Traces of powers of H for the transverse-field Ising model on a triangle

Each site has a spin ½ with Pauli matrices X, Y, Z, and a string is a product of these. From symmetries and four moments of the spectrum, bound the lowest eigenvalue E₀ of
  (a) H = −3Z₁Z₂ + Z₁Z₃ − 3Z₂Z₃ − X₁ − X₂ − X₃
  (b) H = −Z₁Z₂ − Z₁Z₃ − Z₂Z₃ − 3X₁ − 3X₂ − 3X₃
  (c) H = 4Z₁Z₂ + 4Z₁Z₃ + 4Z₂Z₃ − X₁ − X₂ − X₃

Bounds are rounded outwards (lower ones down, upper ones up). Percentages come from the rounded numbers as printed.

(a) Let τ be the trace divided by 8, which picks out the constant term. Then τ(H) = 0 and τ(H²) = 9 + 1 + 9 + 1 + 1 + 1 = 22. The commuting pairs give
  2(−3Z₁Z₂)(Z₁Z₃) = −6Z₂Z₃
  2(−3Z₁Z₂)(−3Z₂Z₃) = 18Z₁Z₃
  2(−3Z₁Z₂)(−X₃) = 6Z₁Z₂X₃
  2(Z₁Z₃)(−3Z₂Z₃) = −6Z₁Z₂
  2(Z₁Z₃)(−X₂) = −2Z₁X₂Z₃
  2(−3Z₂Z₃)(−X₁) = 6X₁Z₂Z₃
  2(−X₁)(−X₂) = 2X₁X₂
  2(−X₁)(−X₃) = 2X₁X₃
  2(−X₂)(−X₃) = 2X₂X₃
so H² = 22 − 6Z₂Z₃ + 18Z₁Z₃ + 6Z₁Z₂X₃ − 6Z₁Z₂ − 2Z₁X₂Z₃ + 6X₁Z₂Z₃ + 2X₁X₂ + 2X₁X₃ + 2X₂X₃. Pairing equal strings, τ(H³) = −3·(−6) + 18 − 3·(−6) = 54 and τ(H⁴) = 22² + 6² + 18² + 6² + 6² + 2² + 6² + 2² + 2² + 2² = 968.

By Samuelson's inequality, a value taken by a fraction w of a list is within √(variance·(1/w − 1)) of its mean. With w = 1/8, E₀ ≥ −√(22·7) = −√154 ≥ −12.4097.

The same inequality holds for the spectrum of (H − 5/2)². For (H − a)², the mean is τ(H²) + a² and the variance is τ(H⁴) − τ(H²)² − 4aτ(H³) + 4a²τ(H²). Here the mean is 22 + 25/4 = 113/4 and the variance is 968 − 484 − 540 + 550 = 494. So (E₀ − 5/2)² ≤ 113/4 + √(494·7) = 113/4 + √3458, and E₀ ≥ −6.8304.

The best mixed state proportional to (H − b)² has as its energy the lower root of τ(H²)x² − τ(H³)x − τ(H²)². From 22x² − 54x − 484 = 0, E₀ ≤ −3.6210. To do better, take the state (unnormalized, with Z = 1 on ↑):
  7|↑↑↑⟩ + 2|↑↑↓⟩ + |↑↓↑⟩ + 2|↑↓↓⟩ + 2|↓↑↑⟩ + |↓↑↓⟩ + 2|↓↓↑⟩ + 7|↓↓↓⟩ on sites 1, 2 and 3, with ⟨X₁⟩ = ⟨X₃⟩ = 16/29, ⟨X₂⟩ = 11/29, ⟨Z₁Z₂⟩ = ⟨Z₂Z₃⟩ = 24/29, ⟨Z₁Z₃⟩ = 21/29
This gives ⟨H⟩ = −3·(24/29) + 21/29 − 3·(24/29) − 16/29 − 11/29 − 16/29 = −166/29 ≤ −5.7241.

Hence −6.8304 ≤ E₀ ≤ −5.7241, a gap of 19% of the trial energy's depth below the spectrum's mean (at 0). Numerically (uncertified) E₀ ≈ −5.7298, so the lower bound has over 99% of the slack.

(b) Here τ(H²) = 1 + 1 + 1 + 9 + 9 + 9 = 30. The commuting pairs give
  2(−Z₁Z₂)(−Z₁Z₃) = 2Z₂Z₃
  2(−Z₁Z₂)(−Z₂Z₃) = 2Z₁Z₃
  2(−Z₁Z₂)(−3X₃) = 6Z₁Z₂X₃
  2(−Z₁Z₃)(−Z₂Z₃) = 2Z₁Z₂
  2(−Z₁Z₃)(−3X₂) = 6Z₁X₂Z₃
  2(−Z₂Z₃)(−3X₁) = 6X₁Z₂Z₃
  2(−3X₁)(−3X₂) = 18X₁X₂
  2(−3X₁)(−3X₃) = 18X₁X₃
  2(−3X₂)(−3X₃) = 18X₂X₃
so H² = 30 + 2Z₂Z₃ + 2Z₁Z₃ + 6Z₁Z₂X₃ + 2Z₁Z₂ + 6Z₁X₂Z₃ + 6X₁Z₂Z₃ + 18X₁X₂ + 18X₁X₃ + 18X₂X₃. Pairing equal strings, τ(H³) = −2 − 2 − 2 = −6 and τ(H⁴) = 30² + 2² + 2² + 6² + 2² + 6² + 6² + 18² + 18² + 18² = 1992.

With w = 1/8, E₀ ≥ −√(30·7) = −√210 ≥ −14.4914.

The same inequality holds for the spectrum of (H − 5/2)². Here the mean is 30 + 25/4 = 145/4 and the variance is 1992 − 900 + 60 + 750 = 1902. So (E₀ − 5/2)² ≤ 145/4 + √(1902·7) = 145/4 + √13314, and E₀ ≥ −9.8141.

From 30x² + 6x − 900 = 0, E₀ ≤ −5.5781. To do better, take the state:
  3|↑↑↑⟩ + 2|↑↑↓⟩ + 2|↑↓↑⟩ + 2|↑↓↓⟩ + 2|↓↑↑⟩ + 2|↓↑↓⟩ + 2|↓↓↑⟩ + 3|↓↓↓⟩ on sites 1, 2 and 3, with ⟨X₁⟩ = ⟨X₂⟩ = ⟨X₃⟩ = 20/21, ⟨Z₁Z₂⟩ = ⟨Z₁Z₃⟩ = ⟨Z₂Z₃⟩ = 5/21
This gives ⟨H⟩ = −5/21 − 5/21 − 5/21 − 3·(20/21) − 3·(20/21) − 3·(20/21) = −65/7 ≤ −9.2857.

Hence −9.8141 ≤ E₀ ≤ −9.2857, a gap of 5.7% of the trial energy's depth below the spectrum's mean (at 0). Numerically E₀ ≈ −9.2915, so the lower bound has 99% of the slack.

(c) Here τ(H²) = 16 + 16 + 16 + 1 + 1 + 1 = 51. The commuting pairs give
  2(4Z₁Z₂)(4Z₁Z₃) = 32Z₂Z₃
  2(4Z₁Z₂)(4Z₂Z₃) = 32Z₁Z₃
  2(4Z₁Z₂)(−X₃) = −8Z₁Z₂X₃
  2(4Z₁Z₃)(4Z₂Z₃) = 32Z₁Z₂
  2(4Z₁Z₃)(−X₂) = −8Z₁X₂Z₃
  2(4Z₂Z₃)(−X₁) = −8X₁Z₂Z₃
  2(−X₁)(−X₂) = 2X₁X₂
  2(−X₁)(−X₃) = 2X₁X₃
  2(−X₂)(−X₃) = 2X₂X₃
so H² = 51 + 32Z₂Z₃ + 32Z₁Z₃ − 8Z₁Z₂X₃ + 32Z₁Z₂ − 8Z₁X₂Z₃ − 8X₁Z₂Z₃ + 2X₁X₂ + 2X₁X₃ + 2X₂X₃. Pairing equal strings, τ(H³) = 4·32 + 4·32 + 4·32 = 384 and τ(H⁴) = 51² + 32² + 32² + 8² + 32² + 8² + 8² + 2² + 2² + 2² = 5877.

With w = 1/8, E₀ ≥ −√(51·7) = −√357 ≥ −18.8945.

The same inequality holds for the spectrum of (H − 9/2)². Here the mean is 51 + 81/4 = 285/4 and the variance is 5877 − 2601 − 6912 + 4131 = 495. So (E₀ − 9/2)² ≤ 285/4 + √(495·7) = 285/4 + 3√385, and E₀ ≥ −6.9068.

From 51x² − 384x − 2601 = 0, E₀ ≤ −4.3082. To do better, take the state:
  |↑↑↑⟩ + 6|↑↑↓⟩ + 6|↑↓↑⟩ + 6|↑↓↓⟩ + 6|↓↑↑⟩ + 6|↓↑↓⟩ + 6|↓↓↑⟩ + |↓↓↓⟩ on sites 1, 2 and 3, with ⟨X₁⟩ = ⟨X₂⟩ = ⟨X₃⟩ = 84/109, ⟨Z₁Z₂⟩ = ⟨Z₁Z₃⟩ = ⟨Z₂Z₃⟩ = −35/109
This gives ⟨H⟩ = 4·(−35/109) + 4·(−35/109) + 4·(−35/109) − 84/109 − 84/109 − 84/109 = −672/109 ≤ −6.1651.

Hence −6.9068 ≤ E₀ ≤ −6.1651, a gap of 12% of the trial energy's depth below the spectrum's mean (at 0). Numerically E₀ ≈ −6.1652, so the lower bound has over 99% of the slack.